A positive trion: a lower bound from the local energy, built term by term

Particles 1, 2 and 3 move with masses 4, 4 and 1 and charges 1, 1 and −1, and their centre of mass is at rest. The distances of 1 and 2 from 3 are a and b, and from each other u. Throughout, ∇² stands for Σ∇ᵢ²/mᵢ and ∇f·∇g for Σ∇ᵢf·∇ᵢg/mᵢ, summed over the moving particles. E is the ground-state energy. In units with ħ = 1, in which the Coulomb energy of unit charges at unit distance is 1,
  H = −∇²/2 + V, with V = −1/a − 1/b + 1/u.
A large variational calculation gives E ≈ −0.430096 (computed), and the continuum starts at −0.4. The task is to prove a lower bound without a basis set.

The configurations are |a − b| ≤ u ≤ a + b. The cosines of the triangle's angles at 1, 2 and 3 are c₁ = (a² + u² − b²)/(2au), c₂ = (b² + u² − a²)/(2bu) and c = (a² + b² − u²)/(2ab). The lowest state is unique and has no nodes, so it is a function of a, b and u that is symmetric in a and b. With Δ = ∇²,
  |∇a|² = 5/4, |∇b|² = 5/4, |∇u|² = 1/2, ∇a·∇b = c, ∇a·∇u = c₁/4, ∇b·∇u = c₂/4, Δa = 5/(2a), Δb = 5/(2b), Δu = 1/u.

The local energy of φ = exp(−S) is
  W = Hφ/φ = V + ΔS/2 − |∇S|²/2.
For any state ψ of this form, integration by parts gives ⟨ψ|H − W|ψ⟩ = ∫|∇ψ − ψ∇φ/φ|²/2 ≥ 0, so E ≥ inf W (Barta's inequality). Here S must be finite inside the region. It may have cusps, but no kink across a surface, which would add a delta function to W. W is concave in the coefficients of S, so optimizing them is a convex problem with one constraint for each configuration, and only a few constraints are active. Adding a multiple of f to S changes W at the rate Δf/2 − ∇S·∇f. It can raise the best bound by at most its coefficient times the sum of these rates, weighted by the active constraints' Lagrange multipliers. Limits are for ε → 0⁺. Where W diverges, the constraint is that its leading coefficient is not negative, and the rates are those of that coefficient. The rates use the printed coefficients. Multipliers and optimized values are only computed. The multipliers add up to 1, apart from those where W diverges, and negligible ones are left out. “Proved” means that W ≥ the bound, with its denominators cleared, was verified rigorously for all configurations by Bernstein subdivision. Proved bounds are rounded down, and the gaps and their percentages come from the bounds and E as printed.

Start with S = α(a + b) + βu, for which
  W = (5α − 4)/(4a) + (5α − 4)/(4b) + (β + 2)/(2u) − 5α²/4 − β²/4 − α²c − αβc₁/4 − αβc₂/4.
With β = 0 and α = 0.8, E ≥ −1.44 is proved, which leaves a gap of 1.0 to the computed E.
At the optimum, the active constraints are:
  (1) a = 1/ε + 2, b = 2, u = 1/ε (particle 1 far away, in line on the same side of 3): W → −9α²/4 − β²/4 + 5α/8 − 1/2, multiplier 1
  (2) a = 2 + ε, b = ε, u = 2 (particle 2 at 3, in line on the same side of 3): εW → 5α/4 − 1, multiplier 2.4
Constraint (1) lies on a = 1/ε + b, u = 1/ε, where
  W → (5α − 4)/(4b) − 5(1.8α + 0.2β)²/8 − 9(α − β)²/40.

Each new term comes from a scan of simple ones, with constants sized from the variational wave function. Every candidate in turn is added, with all the coefficients roughly optimized, and one is picked by how much of the gap it closes, with a penalty for a long Δf. The other candidates shown are sampled afterwards, favouring those that gain, but leaving out any that beat it or nearly tie. Pairs of the candidates shown are tried too, though some may be skipped. A pair is kept only if it looks clearly better than those tried that include the term picked and have no tiny coefficient. The search also tries dropping a term that it added earlier, or changing any constant in it. These tries are reported only when they are adopted.

Round 1. About 110 candidates are tried for a term γf, including these:
  f = au/(2 + a + u) + bu/(2 + b + u).
  f = ln(3 + a) + ln(3 + b), Δf = 5/(2a(3 + a)) − 5/(4(3 + a)²) + 5/(2b(3 + b)) − 5/(4(3 + b)²).
  f = au/(10 + a + u) + bu/(10 + b + u).
  f = ab/(a + b), Δf = (5a⁴ + 4a³b + 4ab³ − 4abu² + 5b⁴)/(2ab(a + b)³).
The rates are left out, because not all their weighted sums are reliable.
With all the coefficients optimized again:
  f | best γ | bound
  au/(2 + a + u) + bu/(2 + b + u) | no gain (meaning under about 1% of what is left to gain)
  ln(3 + a) + ln(3 + b) | 3.4 | −0.75
  au/(10 + a + u) + bu/(10 + b + u) | no gain
  ab/(a + b) | 0.25 | −1.05
Keep ln(3 + a) + ln(3 + b), so that S = α(a + b) + βu + γ(ln(3 + a) + ln(3 + b)).
With γ = 3.3, β = 0.4 and α = −0.1, E ≥ −0.76 is proved, which leaves a gap of 0.33.
At the optimum, the active constraints are:
  (1) a = 3.58, b = 0.61, u = 2.97 (in line on the same side of 3): multiplier 0.8
  (2) a = 1/ε + 0.75, b = 0.75, u = 1/ε + 1.5 (particle 1 far away, in line on opposite sides of 3): W → −α²/4 − αβ/2 − αγ/15 − β²/4 − βγ/15 − 2γ²/45 + 5α/3 + 2γ/5 − 4/3, multiplier 0.2
Constraint (1) lies on a = b + ℓ, u = ℓ for some ℓ, where
  W = (5α − 4)/(4b) + (β + 2)/(2ℓ) + 5γ/(4b(3 + b)) − 5γ/(8(3 + b)²) + 5γ/(4(3 + b + ℓ)(b + ℓ)) − 5γ/(8(3 + b + ℓ)²) + (5α − 4)/(4(b + ℓ)) − 5(1.8α + 0.2β + 0.8γ/(3 + b) + γ/(3 + b + ℓ))²/8 − 9(α − β + γ/(3 + b))²/40.

Round 2. About 110 candidates are tried for a term δf, including these:
  f = u²/(a + b), Δf = 3/(a + b) − 5u²/(2a(a + b)²) − 5u²/(2b(a + b)²) − u(c₁ + c₂)/(a + b)² + u²(5 + 4c)/(a + b)³.
  f = b²/(2 + a + u)² + a²/(2 + b + u)².
  f = ln(50 + u²), Δf = 3/(50 + u²) − 2u²/(50 + u²)².
  f = au/(a + u) + bu/(b + u).
  f = ab/(a + b + u), Δf = 5a/(2b(a + b + u)) + 5b/(2a(a + b + u)) + 2c/(a + b + u) − a(10 + 4c + c₂)/(2(a + b + u)²) − ab/(u(a + b + u)²) − b(10 + 4c + c₁)/(2(a + b + u)²) + ab(6 + 4c + c₁ + c₂)/(a + b + u)³.
  f = (a − b)²/(5 + u)², Δf = 5(a − b)/(a(5 + u)²) − 5(a − b)/(b(5 + u)²) + (5 − 4c)/(5 + u)² − 2(a − b)²/(u(5 + u)³) + 2(a − b)(c₂ − c₁)/(5 + u)³ + 3(a − b)²/(5 + u)⁴.
One more from the sample is left out, because its weighted sum of rates is unreliable.
With all the coefficients optimized again:
  f | rates at (1), (2) | weighted sum | best δ | bound
  u²/(a + b) | 0.93, −2.0 | 0.34 | 0.16 | −0.72
  b²/(2 + a + u)² + a²/(2 + b + u)² | −0.35, 0 | −0.28 | −0.96 | −0.60
  ln(50 + u²) | 0.013, 0 | 0.010 | 7.2 | −0.70
  au/(a + u) + bu/(b + u) | −0.00072, 0.60 | 0.12 | 0.40 | −0.72
  ab/(a + b + u) | 0.29, 0.25 | 0.28 | 0.94 | −0.56
  (a − b)²/(5 + u)² | −0.17, 0 | −0.14 | −1.9 | −0.59
Keep ab/(a + b + u), so that S = α(a + b) + βu + γ(ln(3 + a) + ln(3 + b)) + δab/(a + b + u).
With δ = 0.9, γ = 1.7, β = 0.3 and α = −0.01, E ≥ −0.557 is proved, which leaves a gap of 0.13.
At the optimum, the active constraints are:
  (1) a = 4.74, b = 1, u = 4.01 (39° apart as seen from 3): multiplier 0.74
  (2) a = 0.7, b = 0.7, u = 1.4 (in line on opposite sides of 3): multiplier 0.14
  (3) a = 1/ε + 1.25, b = 1.25, u = 1/ε + 2.5 (particle 1 far away, in line on opposite sides of 3): multiplier 0.12
Constraint (2) lies on a = 0.5u, b = 0.5u, where
  W = (160α + 16β + 11δ − 96)/(32u) + 5γ/(u(3 + 0.5u)) − 5γ/(4(3 + 0.5u)²) − 5(α/5 + β/5 + δ/40 + γ/(5(3 + 0.5u)))²/8 − 9(α + β + δ/8 + γ/(3 + 0.5u))²/40.

Round 3. About 110 candidates are tried for a term ηf, including these:
  f = u²/(a + b).
  f = ab/(a + b).
  f = 1/(10 + a + b + u), Δf = −5/(2a(10 + a + b + u)²) − 5/(2b(10 + a + b + u)²) − 1/(u(10 + a + b + u)²) + (6 + 4c + c₁ + c₂)/(10 + a + b + u)³.
  f = 1/(3 + a + b + u), Δf = −5/(2a(3 + a + b + u)²) − 5/(2b(3 + a + b + u)²) − 1/(u(3 + a + b + u)²) + (6 + 4c + c₁ + c₂)/(3 + a + b + u)³.
  f = b²/(a + u) + a²/(b + u), Δf = 15/(2(a + u)) − 5b²/(2a(a + u)²) − b²/(u(a + u)²) − b(4c + c₂)/(a + u)² + b²(7 + 2c₁)/(2(a + u)³) + 15/(2(b + u)) − 5a²/(2b(b + u)²) − a²/(u(b + u)²) − a(4c + c₁)/(b + u)² + a²(7 + 2c₂)/(2(b + u)³).
  f = a²/(3 + a + b + u) + b²/(3 + a + b + u).
  f = u²/(20 + a + b), Δf = 3/(20 + a + b) − 5u²/(2a(20 + a + b)²) − 5u²/(2b(20 + a + b)²) − u(c₁ + c₂)/(20 + a + b)² + u²(5 + 4c)/(20 + a + b)³.
With all the coefficients optimized again:
  f | rates at (1), (2), (3) | weighted sum | best η | bound
  u²/(a + b) | 0.835, −3.29, −1.36 | −0.0059 | no gain
  ab/(a + b) | −0.082, −0.018, −0.14 | −0.08 | −0.47 | −0.529
  1/(10 + a + b + u) | 0.0021, −0.018, 0 | −0.00097 | −46 | −0.540
  1/(3 + a + b + u) | 0.0060, −0.081, 0 | −0.0069 | −11 | −0.541
  b²/(a + u) + a²/(b + u) | −1.3, 3.7, 2.0 | −0.20 | −0.045 | −0.552
  a²/(3 + a + b + u) + b²/(3 + a + b + u) | −0.365, 1.07, 0.706 | −0.036 | −0.55 | −0.544
  u²/(20 + a + b) | 0.060, −0.0027, −1.4 | −0.12 | −0.023 | −0.554
Keep ab/(a + b), so that S = α(a + b) + βu + γ(ln(3 + a) + ln(3 + b)) + δab/(a + b + u) + ηab/(a + b).
With η = −0.5, δ = 1.8, γ = 1.4, β = 0.27 and α = 0.016, E ≥ −0.53 is proved, which leaves a gap of 0.10.
At the optimum, the active constraints are:
  (1) a = 5.7, b = 1.3, u = 4.4 (in line on the same side of 3): multiplier 0.62
  (2) a = 1/ε + 0.77, b = 0.77, u = 1/ε + 1.54 (particle 1 far away, in line on opposite sides of 3): multiplier 0.3
  (3) a = 0.5, b = 0.5, u = 1 (in line on opposite sides of 3): multiplier 0.08
Constraint (2) lies on a = 1/ε + 0.5ℓ, b = 0.5ℓ, u = 1/ε + ℓ for some ℓ, where
  W → (10α + 5δ + 10η − 8)/(4ℓ) + 5γ/(2ℓ(3 + 0.5ℓ)) − 5γ/(8(3 + 0.5ℓ)²) − 5(0.2α + 0.2β − 0.4δ − 0.8η − 0.8γ/(3 + 0.5ℓ))²/8 − 9(α + β + 0.5δ + η + γ/(3 + 0.5ℓ))²/40.

Round 4. About 110 candidates are tried for a term ζf, including these:
  f = ln(30 + a² + b²), Δf = 2(225 + 3a² + 3b² + 2u²)/(30 + a² + b²)².
  f = au/(a + u) + bu/(b + u).
  f = ln(5 + a − b + u) + ln(5 − a + b + u).
  f = ln(1 + a) + ln(1 + b), Δf = 5/(2a(1 + a)) − 5/(4(1 + a)²) + 5/(2b(1 + b)) − 5/(4(1 + b)²).
With all the coefficients optimized again:
  f | rates at (1), (2), (3) | weighted sum | best ζ | bound
  ln(30 + a² + b²) | −0.17, 0, 0.23 | −0.087 | −0.46 | −0.498
  au/(a + u) + bu/(b + u) | −0.46, 0.68, 1.4 | 0.031 | 0.33 | −0.521
  ln(5 + a − b + u) + ln(5 − a + b + u) | 0.13, −0.13, −0.10 | 0.034 | 0.62 | −0.516
  ln(1 + a) + ln(1 + b) | −0.392, 0.133, 2.52 | −0.0015 | no gain
Keep ln(30 + a² + b²), so that S = α(a + b) + βu + γ(ln(3 + a) + ln(3 + b)) + δab/(a + b + u) + ηab/(a + b) + ζ ln(30 + a² + b²).
With ζ = −0.5, η = −0.64, δ = 2, γ = 1.32, β = 0.24 and α = 0.07, E ≥ −0.501 is proved, which leaves a gap of 0.071.
At the optimum, the active constraints are:
  (1) a = 2.61, b = 1.15, u = 2.69 (81° apart as seen from 3): multiplier 0.41
  (2) a = 5.9, b = 1.6, u = 4.3 (in line on the same side of 3): multiplier 0.35
  (3) a = 3.405, b = 0.575, u = 3.98 (in line on opposite sides of 3): multiplier 0.23
  (4) a = 1/ε + 0.8, b = 0.8, u = 1/ε (particle 1 far away, in line on the same side of 3): multiplier 0.01

Round 5. About 110 candidates are tried for a term κf, including these:
  f = au/(30 + a + b + u) + bu/(30 + a + b + u).
  f = u²/(2 + u), Δf = 3/(2 + u) − 3u/(2 + u)² + u²/(2 + u)³.
  f = au/(2 + a + u)² + bu/(2 + b + u)².
  f = ln(50 + u²).
  f = ln(1 + a) + ln(1 + b).
With all the coefficients optimized again:
  f | rates at (1), (2), (3), (4) | weighted sum | best κ | bound
  au/(30 + a + b + u) + bu/(30 + a + b + u) | −0.00012, −0.091, 0.19, −0.072 | 0.011 | 0.30 | −0.497
  u²/(2 + u) | 0.019, 0.19, −0.18, 0.057 | 0.033 | 0.48 | −0.493
  au/(2 + a + u)² + bu/(2 + b + u)² | −0.030, −0.036, 0.082, 0 | −0.0060 | −1.9 | −0.489
  ln(50 + u²) | 0.0065, 0.029, −0.022, 0 | 0.0078 | 1.6 | −0.494
  ln(1 + a) + ln(1 + b) | −0.161, −0.404, 0.808, 0.130 | −0.020 | −0.18 | −0.495
Keep au/(2 + a + u)² + bu/(2 + b + u)², so that S = α(a + b) + βu + γ(ln(3 + a) + ln(3 + b)) + δab/(a + b + u) + ηab/(a + b) + ζ ln(30 + a² + b²) + κ(au/(2 + a + u)² + bu/(2 + b + u)²).
With κ = −2, ζ = −0.7, η = −0.4, δ = 1.6, γ = 1.84, β = 0.23 and α = 0.058, E ≥ −0.491 is proved, which leaves a gap of 0.061.
At the optimum, the active constraints are:
  (1) a = 3.72, b = 1.25, u = 3.19 (56° apart as seen from 3): multiplier 0.38
  (2) a = 3.19, b = 0.58, u = 3.77 (in line on opposite sides of 3): multiplier 0.25
  (3) a = 5.3, b = 1.5, u = 3.8 (in line on the same side of 3): multiplier 0.18
  (4) a = 251.4, b = 1.4, u = 250 (in line on the same side of 3): multiplier 0.11
  (5) a = 1/ε + 1.45, b = 1.45, u = 1/ε + 2.9 (particle 1 far away, in line on opposite sides of 3): multiplier 0.08

Round 6. About 19 candidates are tried for a term νf, including these:
  f = (a − u)²/(2 + a + u) + (b − u)²/(2 + b + u).
  f = ln(2 + a + b), Δf = 5/(2a(2 + a + b)) + 5/(2b(2 + a + b)) − (5 + 4c)/(2(2 + a + b)²).
  f = b²/(2 + a + u) + a²/(2 + b + u).
  f = ln(2 + u), Δf = 1/(u(2 + u)) − 1/(2(2 + u)²).
  f = 1/(2 + a + u) + 1/(2 + b + u), Δf = −5/(2a(2 + a + u)²) − 1/(u(2 + a + u)²) + (7 + 2c₁)/(2(2 + a + u)³) − 5/(2b(2 + b + u)²) − 1/(u(2 + b + u)²) + (7 + 2c₂)/(2(2 + b + u)³).
With all the coefficients optimized again:
  f | rates at (1), (2), (3), (4), (5) | weighted sum | best ν | bound
  (a − u)²/(2 + a + u) + (b − u)²/(2 + b + u) | 0.571, −1.57, 0.596, 0.692, 0.333 | 0.035 | no gain
  ln(2 + a + b) | −0.124, 0.375, −0.173, −0.00475, 0 | 0.015 | 1.2 | −0.478
  b²/(2 + a + u) + a²/(2 + b + u) | −0.33, 1.2, −1.2, −1.9, 2.1 | −0.082 | −0.027 | −0.488
  ln(2 + u) | 0.0075, −0.043, 0.031, 0.00035, 0 | −0.0023 | no gain
  1/(2 + a + u) + 1/(2 + b + u) | 0.015, −0.026, 0.013, 0.0000054, 0 | 0.0015 | 0.46 | −0.488
Keep ln(2 + a + b), so that S = α(a + b) + βu + γ(ln(3 + a) + ln(3 + b)) + δab/(a + b + u) + ηab/(a + b) + ζ ln(30 + a² + b²) + κ(au/(2 + a + u)² + bu/(2 + b + u)²) + ν ln(2 + a + b).
With ν = 1.2, κ = −3, ζ = −0.6, η = −0.07, δ = 1.6, γ = 0.5, β = 0.25 and α = 0.06, E ≥ −0.48 is proved, which leaves a gap of 0.050.

In all, S = 0.06(a + b) + 0.25u + 0.5(ln(3 + a) + ln(3 + b)) + 1.6ab/(a + b + u) − 0.07ab/(a + b) − 0.6 ln(30 + a² + b²) − 3(au/(2 + a + u)² + bu/(2 + b + u)²) + 1.2 ln(2 + a + b)
gives E ≥ −0.48. The gap is 4.9% of the first one, and 170% of the binding energy. Optimized, all the terms give −0.478, and leaving out one that was added earlier would give:
  without ln(3 + a) + ln(3 + b): −0.484
  without ab/(a + b + u): −0.568
  without ab/(a + b): −0.479
  without ln(30 + a² + b²): −0.498
  without au/(2 + a + u)² + bu/(2 + b + u)²: −0.498